The mean repulsion in the lowest ²S° level of Si¹¹⁺, from bounds on energies

Si¹¹⁺ has three electrons around a clamped point nucleus of charge Z = 14. In the continuum, H = Σᵢ(pᵢ²/2 − 14/rᵢ) + Σᵢ<ⱼ 1/rᵢⱼ hartree. The sector ²S° has spin 1/2, L = 0 and odd parity, with multiplets at E₁ ≤ E₂ ≤ …. Enclose the mean of A = Σᵢ<ⱼ 1/rᵢⱼ in the exact state at E₁.

Bounds are rounded outwards (lower ones down, upper ones up), with the last percentage rounded down. Widths and that percentage come from the printed numbers.

Let E(s) be the lowest ²S° level of H + sA. Using the exact state as a trial function for it gives E(s) ≤ E₁ + s⟨A⟩. So an upper bound on E₁ and a lower bound on E(s) confine ⟨A⟩, from below if s > 0 and from above if s < 0. With 300 Gaussians exp(−Σ aᵢⱼ rᵢ·rⱼ) times u·(v × w), with u, v and w linear in the rᵢ, projected on ²S°, E₁ ≤ −55.3508507. That state has ⟨A⟩ = 4.4001, which isn't a bound. A separate calculation gives E₁ ≥ −55.351 and E₂ ≥ −51.476.

The free step is s = −1, where the sector begins with 2p²3p at −59.889. It gives ⟨A⟩ ≤ 4.539. For comparison, unscreened orbitals (2p²3p) have, in Slater integrals, F⁰(2p,2p) − F²(2p,2p)/5 + 2F⁰(2p,3p) − 2F²(2p,3p)/5 − G⁰(2p,3p) + G²(2p,3p)/5 ≈ (93/512 − 9/512 + 0.18789 − 4044/390625 − 0.009909 + 0.002265)Z ≈ 0.3340Z = 4.676.

Smaller steps need Temple's inequality, and so a lower bound ρ on the second level of H + sA. For s > 0, A ≥ 0 lets ρ stay at −51.476. For s < 0, H + sA = (1 − |s|)H + |s|(H − A), so ρ = −51.476(1 − |s|) − 59.889|s| will do. We reoptimize the Gaussians for each s, and use the form of the inequality that weights the residual by inverse kinetic energy, in ball arithmetic. The sixth column is the width of E(s)'s enclosure divided by the size of s.
s | ρ | E(s) ≤ | E(s) ≥ | ⟨A⟩ | width per step | seconds
−0.3 | −54.000 | −56.6833401 | −56.6833584 | ≤ 4.4417 | 6.1×10⁻⁵ | 24
−0.1 | −52.318 | −55.7922475 | −55.7922608 | ≤ 4.4142 | 1.3×10⁻⁴ | 26
−0.03 | −51.729 | −55.4829788 | −55.4829909 | ≤ 4.40468 | 4.0×10⁻⁴ | 23
−0.01 | −51.561 | −55.3948657 | −55.3948775 | ≤ 4.40268 | 0.0012 | 23
0.01 | −51.476 | −55.3068635 | −55.3068754 | ≥ 4.39753 | 0.0012 | 22
0.03 | −51.476 | −55.2189721 | −55.2189844 | ≥ 4.39554 | 4.1×10⁻⁴ | 26
0.1 | −51.476 | −54.9122267 | −54.9122406 | ≥ 4.3861 | 1.4×10⁻⁴ | 26
0.3 | −51.476 | −54.0433176 | −54.0433394 | ≥ 4.3583 | 7.3×10⁻⁵ | 23

The best steps are 0.01 and −0.01, so 4.39753 ≤ ⟨A⟩ ≤ 4.40268, a width of 0.12% of 4.4001. At s = 0 the same inequality gives E₁ ≥ −55.3508636, a width of only 1.3×10⁻⁵. The upper bounds at s = 0 and ±0.3 bend as −0.14s², so a step costs about 0.14|s| + 1.3×10⁻⁵/|s|. That is least at |s| = 0.0096, where the two sides add up to 0.0054, against the actual 0.0052.

With −55.3508636 ≤ E₁ ≤ −55.3508507, the virial theorem 2E₁ = ⟨A⟩ − 14⟨Σ1/rᵢ⟩ puts ⟨Σ1/rᵢ⟩ in [8.22137, 8.22175], against 8.556 without repulsion. By Jensen's inequality the mean distance between two electrons is at least 3/4.40268 ≥ 0.681, and the trial state's is 0.886. The unscreened 4.676 is at least 6.2% too high.